²⁸Si in the d5/2–s1/2–d3/2 shell model with a surface delta force, spin 0

²⁸Si is modelled as six protons and six neutrons outside an inert ¹⁶O core, in the finite basis of the orbits 0d5/2, 1s1/2 and 0d3/2 at ε = 0, 0.9 and 5.1 MeV. They interact only through the surface delta force −4πA δ(Ω₁₂), with all radial integrals set to 1 and A = 1.2 MeV for pairs of isospin 0 and 1 MeV for isospin 1. Bound E, the lowest of the 3,372 levels with spin I = 0.

Bounds are rounded outwards (lower ones down, upper ones up). Gaps come from the printed numbers, and each set of other percentages is rounded to sum to 100%, counting any unlisted rest.

Diagonal elements of the interaction V, in MeV:
d5/2–d5/2, J = 0…5: −3.00, −1.95, −0.69, −1.10, −0.29, −1.71
d5/2–s1/2, J = 2, 3: −0.96, −2.40 (T = 0) and −1.20, 0 (T = 1)
d5/2–d3/2, J = 1…4: −4.32, −1.71, −0.89, −1.71 (T = 0) and 0, −0.34, 0, −1.14 (T = 1)
s1/2–s1/2, J = 0, 1: −1.00, −1.20
s1/2–d3/2, J = 1, 2: −2.40, −1.44 (T = 0) and 0, −0.80 (T = 1)
d3/2–d3/2, J = 0…3: −2.00, −1.44, −0.40, −1.44
Between J = 0 pairs in d5/2, s1/2, d3/2, V ≈ [−3.00, −1.73, −2.45; −1.73, −1.00, −1.41; −2.45, −1.41, −2.00].

Average over all determinants of protons (d5/2)⁶, neutrons (d5/2)⁶. Pair counts times means of the unrounded V, isospin 0 then 1, are 21·(−1.543) + 45·(−0.600) for d5/2–d5/2. With Σε = 0, this centroid, taken without regard to spin, is −59.40.

H is the sum over 66 pairs of V + (ε₁ + ε₂)/11, whose lowest eigenvalues, with their (J, T), are at least −6.873 (1, 0), −5.692 (0, 1), −3.996 (3, 0), −3.720 (2, 0) and −3.539 (1, 0). So E ≥ 66·(−6.873) ≥ −453.62. By Yang's bound one pair state holds at most 12·14/(2·24) = 7/2 pairs, so filling the multiplets gives E ≥ (21/2)·(−6.873) + (21/2)·(−5.692) + (49/2)·(−3.996) + (35/2)·(−3.720) + 3·(−3.539) ≥ −305.56.

Minimizing ⟨H⟩ over two-body density matrices that obey necessary conditions gives a lower bound. Coupled to good angular momentum, the matrix has 63 entries, with ⟨I²⟩ = 0. D, Q and G require ⟨O†O⟩ ≥ 0 for O = aa, a†a† and a†a, and T1 and T2 require ⟨O†O + OO†⟩ ≥ 0 for a†a†a† and a†a†a, in blocks labelled by the rank and isospin of O. Where a row's optimum clearly violates a block not yet imposed, one is named.
conditions | blocks, largest size | E ≥ | gap | violated eigenvalue | time
D | 10, 5 | −334.11 | 1420% | G(0, 1): −6.6 | 30 ms
DQ | 20, 5 | −309.85 | 1286% | G(0, 1): −5.0 | 50 ms
DG | 22, 8 | −87.80 | 57% | Q(3, 0): −0.094 | 0.1 s
DQG | 32, 8 | −87.41 | 55% | T1(1/2, 1/2): −0.30 | 0.1 s
+T1 | 45, 22 | −85.36 | 44% | T2(5/2, 1/2): −0.13 | 0.3 s
+T2 | 60, 66 | −79.26 | 9.9% | – | 1 s
From above, diagonalization (93,710 states, 8 s) gives −77.47. So −79.26 ≤ E ≤ −77.47 MeV, with the lower bound from the +T2 row, whose own certificate isn't printed. Gaps to that upper bound are shares of 18.07 MeV, the trial state's gain below the centroid.

In the trial state, the DQG certificate's squares make up its gap of 9.94 MeV (G 81%, Q 13%, D 6%). Of its 12 G blocks, these matter most. Listed, from unrounded values, are the lowest eigenvalue at the DQ optimum, the MeV lost if the block is dropped, its squares' value in the trial state, and the main transitions in its leading square (where that is well determined).
block | eigenvalue | loss | value | transitions
(0, 1) | −5.00 | 17 | 0.12 | 53% d5/2→d5/2, 37% d3/2→d3/2, 10% s1/2→s1/2
(2, 1) | −3.64 | 13 | 1.58 | 29% d3/2→s1/2, 27% s1/2→d5/2, 24% d3/2→d5/2
(1, 1) | −2.69 | 11 | 1.51 | 43% d3/2→d5/2, 23% d5/2→d5/2, 16% d5/2→d3/2
(1, 0) | −2.22 | 10 | 0.34 | –
(3, 0) | −2.41 | 5.1 | 1.57 | 38% d3/2→d5/2, 19% d5/2→d3/2, 18% d5/2→s1/2
(3, 1) | −2.31 | 3.5 | 2.10 | 32% d5/2→s1/2, 28% s1/2→d5/2, 23% d5/2→d5/2
(2, 0) | −3.55 | 1.8 | 0.85 | 44% d3/2→d5/2, 20% d3/2→s1/2, 16% s1/2→d3/2

The orbits' occupations (uncertified), and the number of pairs in the fullest J = 0 isotriplet:
optimum | d5/2 | s1/2 | d3/2 | pairs
DQ | 6.00 | 2.00 | 4.00 | <0.001
DQG | 6.40 | 2.26 | 3.34 | 2.10
+T1 | 7.04 | 2.36 | 2.60 | 2.86
+T2 | 7.76 | 2.31 | 1.93 | 2.35
diagonalization | 7.57 | 2.37 | 2.06 | 2.65

With ⟨H⟩ ≤ −77.47 added, the last rung proves that the lowest state has, on average, 6.38 to 9.15 nucleons in d5/2, 1.29 to 3.20 in s1/2 and 0.80 to 3.24 in d3/2. So d5/2 holds at least 2.85 fewer than the 12 of simple filling.